Moment hierarchy for a compass–Heisenberg-type model on a 1/4-depleted square lattice, K = (1, 1), J = −0.3

Spins 1/2 with Pauli matrices σ = (X, Y, Z) sit on an infinite square lattice with 1/4 of its sites removed. Its 2D cell has six sites (A1, A2, B1, B2, C1, C2), and B2(1,1) is B2 shifted by (1,1) cells. Each cell's eight bonds form two symmetry classes:
class 1, K₁ = 1: x-bonds A1–B1, A1–B2(1,1); y-bonds A2–B1(0,−1), A2–B2 (making chains)
class 2, K₂ = 1: x-bonds A2–C1, A2–C2; y-bonds A1–C1, A1–C2 (making squares)
H = Σ K σᵞᵢσᵞⱼ + J Σ σᵢ·σⱼ counts each bond once, with J = −0.3. Here γ is the bond's own axis. Bound the ground-state energy per site, e.

Bounds and proved ranges are rounded outwards (lower ends down, upper ends up). Gaps and percentages come from the printed numbers.

Let k₁, k₂ be the means of ⟨σᵞσᵞ⟩ over each class and c₁, c₂ those of ⟨σ·σ⟩ over each class. Then e = (2/3)k₁ + (2/3)k₂ − 0.2 c₁ − 0.2 c₂. A symmetry that permutes the bonds' axes permutes X, Y and Z with them, by a rotation that includes time reversal if the permutation is odd. One bond is diagonal in Bell states, with levels −0.1, −1.3, 0.7, 0.7. Term by term, e ≥ −(4/3) × 1.3 > −1.7334.

Any state bounds e from above. These repeat a unit along the given cell vectors, perhaps with commuting or disjoint gates on top, so that interval arithmetic can evaluate them on the infinite lattice.
optimized unit | repeated by | e ≤
six unentangled spins | (1,0) (0,1) | −0.6666
six spins with 8 commuting gates exp(−iθSᶻSᶻ), one a bond, in local axes | (1,0) (0,1) | −0.8512
one 12-site cluster | (1,2) (1,0) | −0.8389
one 12-site cluster joined by three 4-site gates | (1,1) (1,−1) | −0.8683

The matrix ⟨P†Q⟩ over any list of operators is positive semidefinite in every state. A ground state averaged over symmetries keeps its energy, so entries can be equated under translations and 4 point operations, and many vanish or coincide by spin symmetries and time reversal. Optimizing over the remaining entries, or moments, is a semidefinite program, whose dual certificate is verified in interval arithmetic. Lists are centred on A1, B1 and C1, with 1 included, and reach is the sum of an operator's sites' distances from the centre, in bonds. For example, with A1, B1, C1, B2(1,1) as sites 0 to 3, the matrix's real part includes
P \ Q | X₀ | X₁ | X₂ | iZ₀Y₂ | iZ₀Y₃
X₀ | 1 | k₁ | ⟨X₀X₂⟩ | k₂ | ⟨Y₀Y₃⟩
X₁ | k₁ | 1 | ⟨X₁X₂⟩ | 0 | 0
X₂ | ⟨X₀X₂⟩ | ⟨X₁X₂⟩ | 1 | −⟨Z₀Z₂⟩ | 0
iZ₀Y₂ | k₂ | 0 | −⟨Z₀Z₂⟩ | 1 | ⟨Y₂Y₃⟩
iZ₀Y₃ | ⟨Y₀Y₃⟩ | 0 | 0 | ⟨Y₂Y₃⟩ | 1

rung | operators added (how many at each centre) | moments | e ≥ | relative gap to −0.8683 | uncertified k₁, k₂, c₁, c₂ | seconds
1 | X, Y, Z to reach 1 (15+9+9); H's own bond strings to reach 1 (12+6+6) | 21 | −0.9542 | 9.9% | −0.60, −0.60, 0.39, 0.39 | <0.1
2 | X, Y, Z to reach 3 (48+39+36); H's own bond strings to reach 3 (24+24+24) | 256 | −0.9542 | 9.9% | −0.60, −0.60, 0.39, 0.39 | 0.1
3 | other Pauli strings on bonds to reach 3 (48+48+48) | 423 | −0.9233 | 6.3% | −0.59, −0.59, 0.33, 0.35 | 0.2
4 | products of spins two steps apart to reach 2 (81+63+54) | 1020 | −0.9005 | 3.7% | −0.60, −0.60, 0.24, 0.28 | 0.7
5 | three-spin products to reach 2 (162+27+27) | 1230 | −0.8966 | 3.3% | −0.59, −0.59, 0.25, 0.29 | 1
6 | X, Y, Z to reach 4 (66+69+72); H's own bond strings to reach 5 (48+42+36); other Pauli strings on bonds to reach 5 (96+84+72); three-spin products to reach 4 (297+189+216) | 4296 | −0.8870 | 2.2% | −0.58, −0.59, 0.24, 0.30 | 31
Three-spin products live on connected triples.

Starting from rung 5's −0.8966, each group of operators is either dropped or extended by one shell, and the extensions' gains were used to choose rung 6:
operators | e ≥ if dropped | next reach (how many) | moments | e ≥ if extended
X, Y, Z | −0.9027 | 4 (66+69+72) | 1924 | −0.8920
H's own bond strings | −0.8966 | 5 (48+42+36) | 1764 | −0.8957
other Pauli strings on bonds | −0.9012 | 5 (96+84+72) | 1940 | −0.8905
products of spins two steps apart | −0.9038 | 4 (171+153+144) | 3038 | −0.8908
three-spin products | −0.9005 | 3 (270+189+189) | 1692 | −0.8926
Dropping products of spins two steps apart costs most, 0.0072 or 25% of that rung's gap. Of the extensions that were run, that of other Pauli strings on bonds gains most, 0.0061 or 22% of that rung's gap.

Rung 6 raises the −1.7334 found by hand to −0.8870, with a separate certificate that isn't printed. So −0.8870 ≤ e ≤ −0.8683, which is 0.2017 to 0.2204 below the unentangled state's −0.6666. Diagonalizing 12 sites with periods (1,1) (1,−1) gives an uncertified −0.8942, which the lower bound rules out for the infinite lattice. Minimizing and maximizing a mean under rung 5 and e ≤ −0.8683 bounds it too.
symmetry-averaged mean | rung 6, uncertified | best trial state | proved range
k₁ | −0.582 | −0.552 | −0.680 to −0.442
k₂ | −0.587 | −0.578 | −0.679 to −0.452
c₁ | 0.238 | 0.256 | not run
c₂ | 0.302 | 0.319 | −0.070 to 0.568

At other values of J, rung 5 and a state with commuting gates, its repeating unit and angles chosen afresh for each row, give these bounds, beside the rung's uncertified means:
J | e ≥ | e ≤ | relative gap | k₁ | k₂ | c₁ | c₂
−0.9 | −1.3904 | −1.3675 | 1.7% | −0.26 | −0.28 | 0.87 | 0.85
−0.7 | −1.1702 | −1.1375 | 2.9% | −0.31 | −0.34 | 0.80 | 0.77
−0.5 | −0.9822 | −0.9238 | 6.3% | −0.48 | −0.50 | 0.48 | 0.50
−0.1 | −0.8384 | −0.7955 | 5.4% | −0.62 | −0.61 | 0.16 | 0.14
0.1 | −1.0024 | −0.9507 | 5.4% | −0.62 | −0.61 | −1.38 | −1.34
0.5 | −1.7588 | −1.6702 | 5.3% | −0.60 | −0.60 | −1.43 | −1.46